Quenched free energy of a disordered three-state Potts ladder

Each site of an infinite two-leg ladder has one of three colours. A step adds a rung, with weight u if its colours agree or v if not, times x for each leg along which the colour repeats. Steps are independently of type A with (u, v) = (3, 1) or B with (u, v) = (1, 3), with probabilities 3/4 and 1/4, and x = 3 throughout. Bound γ = lim ⟨ln Z⟩/N = −βf per step.

Bounds are rounded outwards (lower ones down, upper ones up), as are the least and greatest ratios below. Gaps come from the printed numbers.

The state is the last rung, alike or unlike. From the old state (row) to the new (column), the transfer matrices are A = [33 14; 21 18] and B = [11 42; 7 54].

By Jensen, averaging Z itself bounds γ from above: (3/4)A + (1/4)B = [55 42; 35 54]/2 has the characteristic polynomial 2λ² − 109λ + 750 and top eigenvalue (109 + √5881)/4 ≈ 46.4219, so γ ≤ 3.8378. Multiplying each type's matrix by some c > 0 only adds ⟨ln c⟩ to γ, but can improve this annealed bound (Morita). Annealing shifts the types' frequencies to 0.703 and 0.297, and c = (5, 4) counters that. It gives [539 378; 343 486]/4, with eigenvalue (1025 + 5√20857)/8 ≈ 218.3872, and subtracting (3/4) ln 5 + (1/4) ln 4 leaves γ ≤ 3.8327. Such weights on runs of 2, 3 and 4 steps give 3.832173, 3.8321626 and 3.8321623. From below, ln Z is convex in the entries' logarithms, so each entry may be replaced by its geometric mean: [25.07458 18.42504; 15.95655 23.68933] has eigenvalue 41.5424, and γ ≥ 3.7267.

End the product of matrices with the column e = (4, 3), which doesn't change γ. A step M after the k steps W multiplies Z by a weighted mean of the ratios of WMe's components to We's, whatever came earlier. So the mean logarithms of the least and greatest ratio bound γ.
k = 0: Ae = (174, 138): 87/2 to 46; Be = (170, 190): 85/2 to 190/3. So (3/4) ln(87/2) + (1/4) ln(85/2) ≤ γ ≤ (3/4) ln 46 + (1/4) ln(190/3), or 3.766 ≤ γ ≤ 3.909.
k = 1: AAe = (7674, 6138): 1279/29 to 1023/23; ABe = (8270, 6990): 4135/87 to 1165/23; BAe = (7710, 8670): 771/17 to 867/19; BBe = (9850, 11450): 985/17 to 1145/19. So (9/16) ln(1279/29) + (3/16) ln(4135/87) + (3/16) ln(771/17) + (1/16) ln(985/17) ≤ γ ≤ (9/16) ln(1023/23) + (3/16) ln(1165/23) + (3/16) ln(867/19) + (1/16) ln(1145/19), or 3.822 ≤ γ ≤ 3.844.
k = 2: AAAe = (339174, 271638): 44.197 to 44.256; AABe = (370770, 299490): 48.315 to 48.793; ABAe = (375810, 317970): 45.442 to 45.490; ABBe = (485350, 412950): 58.688 to 59.078; BAAe = (342210, 385170): 44.385 to 44.426; BABe = (384550, 435350): 49.876 to 50.214; BBAe = (448950, 522150): 45.578 to 45.603; BBBe = (589250, 687250): 59.822 to 60.022. The unrounded ratios give 3.8308 ≤ γ ≤ 3.8338.
k = 3: AAAAe = (14995674, 12012138): 44.212 to 44.222; AAABe = (16428270, 13176990): 48.436 to 48.510; AABAe = (16853310, 13615470): 45.454 to 45.463; AABBe = (21797850, 17625450): 58.790 to 58.852; ABAAe = (16685310, 14119470): 44.398 to 44.406; ABABe = (18785050, 15911850): 49.985 to 50.042; ABBAe = (22125450, 18826650): 45.586 to 45.591; ABBBe = (29066750, 24744750): 59.888 to 59.922; BAAAe = (15139710, 17042670): 44.240 to 44.248; BAABe = (16657050, 18767850): 48.674 to 48.727; BABAe = (17488650, 19801050): 45.478 to 45.484; BABBe = (22682750, 25696750): 58.985 to 59.026; BBAAe = (19941450, 23194650): 44.417 to 44.422; BBABe = (22514750, 26200750): 50.149 to 50.179; BBBAe = (26868750, 31338750): 45.598 to 45.601; BBBBe = (35346250, 41236250): 59.985 to 60.002. The unrounded ratios give 3.83197 ≤ γ ≤ 3.83239.

Gaps are relative to the plain annealed bound's excess over the last row's midpoint, 0.0056.
k | sequences | γ ≥ | γ ≤ | gap | time
3 | 16 | 3.83197 | 3.83239 | 7.5% | <0.01 s
4 | 32 | 3.832135 | 3.832195 | 1.1% | <0.01 s
5 | 64 | 3.8321583 | 3.8321669 | 0.15% | <0.01 s
6 | 128 | 3.8321617 | 3.8321630 | 0.023% | <0.01 s
7 | 256 | 3.83216220 | 3.83216239 | 0.0034% | <0.01 s

The periodic chain AABA grows at 3.8203 per step, below γ. Long pure stretches, with eigenvalues (51 + √1401)/2 and 60, give 3.8654, above γ.